A moment hierarchy for Fe₇Ni as a ring of 8

Sites 1…7 are Fe³⁺ (s = 5/2); site 8 is Ni²⁺ (s = 1). H = Σ J Sᵢ·Sⱼ over 8 bonds (model values, cm⁻¹):
J = 20 on 1–2, 2–3, 3–4, 4–5, 5–6, 6–7
J = 16 on 1–8, 7–8
It has 839,808 states and 2 site symmetries. Enclose its ground-state energy E₀.

Bounds are rounded outwards (lower ones down, upper ones up). Gaps and percentages come from the printed bounds.

Luttinger–Tisza. As a matrix, J + diag(μ) ⪰ 0 for μ = 27.7 on {1,7}, 40 on {2,6}, 40.1 on {3,4,5} and 67 on {8}. Then H + ½Σ μSᵢ² is a sum of squares, and E₀ ≥ −½Σ μ s(s+1) = −½(2×27.7×8.75 + 2×40×8.75 + 3×40.1×8.75 + 67×2) ≥ −1185.69. With s² instead, unentangled states have ⟨H⟩ ≥ −832.57.

Or split H into solvable pieces and their symmetry images, and add up the minima. S(A) sums the spins on the sites A:
  20 S₂·S(1,3) ≥ −20×(5/2)×(5 + 1) = −300; likewise S₆·S(5,7)
  20 S₄·S(3,5) ≥ −20×(5/2)×(5 + 1) = −300
  16 S₈·S(1,7) ≥ −16×1×(5 + 1) = −96
So E₀ ≥ −2×300 − 300 − 96 = −996. Luttinger–Tisza's optimum would make 20 S₂·S(1,3) ≈ −350, below its minimum.

From above, couple spins of sizes a and b to c (a ⊗ b → c), step by step. In a coupled state Sᵢ acts as gᵢS(A) (projection theorem), with g = 1 at first. Joining A to B adds the energy K times the product S(A)·S(B), where K = Σ J gᵢgⱼ over the bonds between them:
  Align S(2,8) to 7/2: g = 2/7 for s = 1 and 5/7 for s = 5/2.
  Align S(5,7) to 5: g = 1/2.
  S(5,7) with S₆, 5 ⊗ 5/2 → 5/2: product (8.75 − 30 − 8.75)/2 = −15, K = 2×20×(1/2) = 20, energy −300; g scales by (30 − 15)/8.75 = 12/7 and −5/7.
  S₃ with S(5,6,7), 5/2 ⊗ 5/2 → 5: product (30 − 8.75 − 8.75)/2 = 6.25, K = 0, energy 0; g scales by 1/2 and 1/2.
  S(3,5,6,7) with S₄, 5 ⊗ 5/2 → 5/2: product (8.75 − 30 − 8.75)/2 = −15, K = 20×(1/2) + 20×(3/7) = 130/7, energy −1950/7; g scales by (30 − 15)/8.75 = 12/7 and −5/7.
  S₁ with S(3…7), 5/2 ⊗ 5/2 → 5: product (30 − 8.75 − 8.75)/2 = 6.25, K = 0, energy 0; g scales by 1/2 and 1/2.
  S(1,3…7) with S(2,8), 5 ⊗ 7/2 → 3/2: product (3.75 − 30 − 15.75)/2 = −21, K = 20×(1/2)×(5/7) + 16×(2/7)×(1/2) + 20×(3/7)×(5/7) + 16×(2/7)×(18/49) = 5910/343, energy −17730/49.
So E₀ ≤ −300 − 1950/7 − 17730/49 = −46080/49, with S = 3/2.

Matrix-product states of spin 3/2 keeping 10, 30 and 100 multiplets (1 s) certify E₀ ≤ −968.17, −968.49 and −968.49. From below, minimize ⟨H⟩ over moments that obey ⟨O†O⟩ ≥ 0 for O in a growing span of operators, and two commutator conditions that any ground state meets. Quadratics are Sᵢ·Sⱼ, Sᵢ×Sⱼ and the symmetric traceless tensors SᵢᵃSⱼᵇ (also with i = j). Gaps are relative to the best trial energy, −968.49:
  the identity and the 8 spins, which is Luttinger–Tisza with the best μ (16 moments, <0.1 s): E₀ ≥ −1183.87, gap 22%
  + quadratics on the 8 bonds (94 moments, <0.1 s): E₀ ≥ −980.20, gap 1.2%
  + quadratics on 16 pairs within distance 2 (193 moments, 0.1 s): E₀ ≥ −974.13, gap 0.58%
  + quadratics on all 28 pairs (230 moments, 0.3 s): E₀ ≥ −971.05, gap 0.26%
  + ⟨[H, Sᵢ·Sⱼ×Sₖ]⟩ = 0 (230 moments, 0.3 s): E₀ ≥ −970.75, gap 0.23%
  + ⟨[O†, [H, O]]⟩ ≥ 0 (230 moments, 1 s): E₀ ≥ −970.31, gap 0.19%
  + Sᵢ(Sⱼ·Sₖ) and Sᵢ·Sⱼ×Sₖ on connected sites (550 moments, 1 s): E₀ ≥ −968.76, gap 0.028%
So −121.095 ≤ E₀/8 ≤ −121.061. Entanglement gains at least −832.57 + 968.49 = 135.92 cm⁻¹, and the enclosure's width, 0.27, is 0.20% of that.

The quadratics gain 212.82 in reaching −971.05. That bound falls to −983.96 (6% of the gain lost) without Sᵢ·Sⱼ, falls to −1103.53 (62% of the gain lost) without Sᵢ×Sⱼ and falls to −971.12 (under 1% of the gain lost) without the tensors.

Uncertified mean ⟨Sᵢ·Sⱼ⟩ in the last relaxation (trial state in brackets), for 17 of the 28 pairs:
  distance 1: −7.56 (−7.56) on 2 pairs like 1–2, −2.88 (−2.88) on 2 pairs like 1–8, −7.12 (−7.12) on 2 pairs like 2–3, −7.23 (−7.23) on 2 pairs like 3–4
  distance 2: 5.90 (5.90) on 2 pairs like 1–3, 5.36 (5.36) on 1–7, 5.63 (5.63) on 2 pairs like 2–4
  distance 3: −5.59 (−5.60) on 2 pairs like 1–4
  distance 4: 5.22 (5.23) on 2 pairs like 1–5
The pieces' gap of 2.8% arises as the trial state's unrounded correlations give 20 S₂·S(1,3) ≈ −293.7 against −300, 20 S₄·S(3,5) ≈ −289 against −300 and 16 S₈·S(1,7) ≈ −92.0 against −96.

With ⟨H⟩ at most the trial energy, quadratics and commutators certify that in any ground state ⟨Sᵢ·Sⱼ⟩, averaged over the 2 pairs like 2–3, is in [−7.2, −7.02], below the unentangled limit −6.25. Likewise 3.5 ≤ S(S+1) ≤ 4.2, so the total spin is 3/2. As no loop is frustrated, Lieb–Mattis agrees.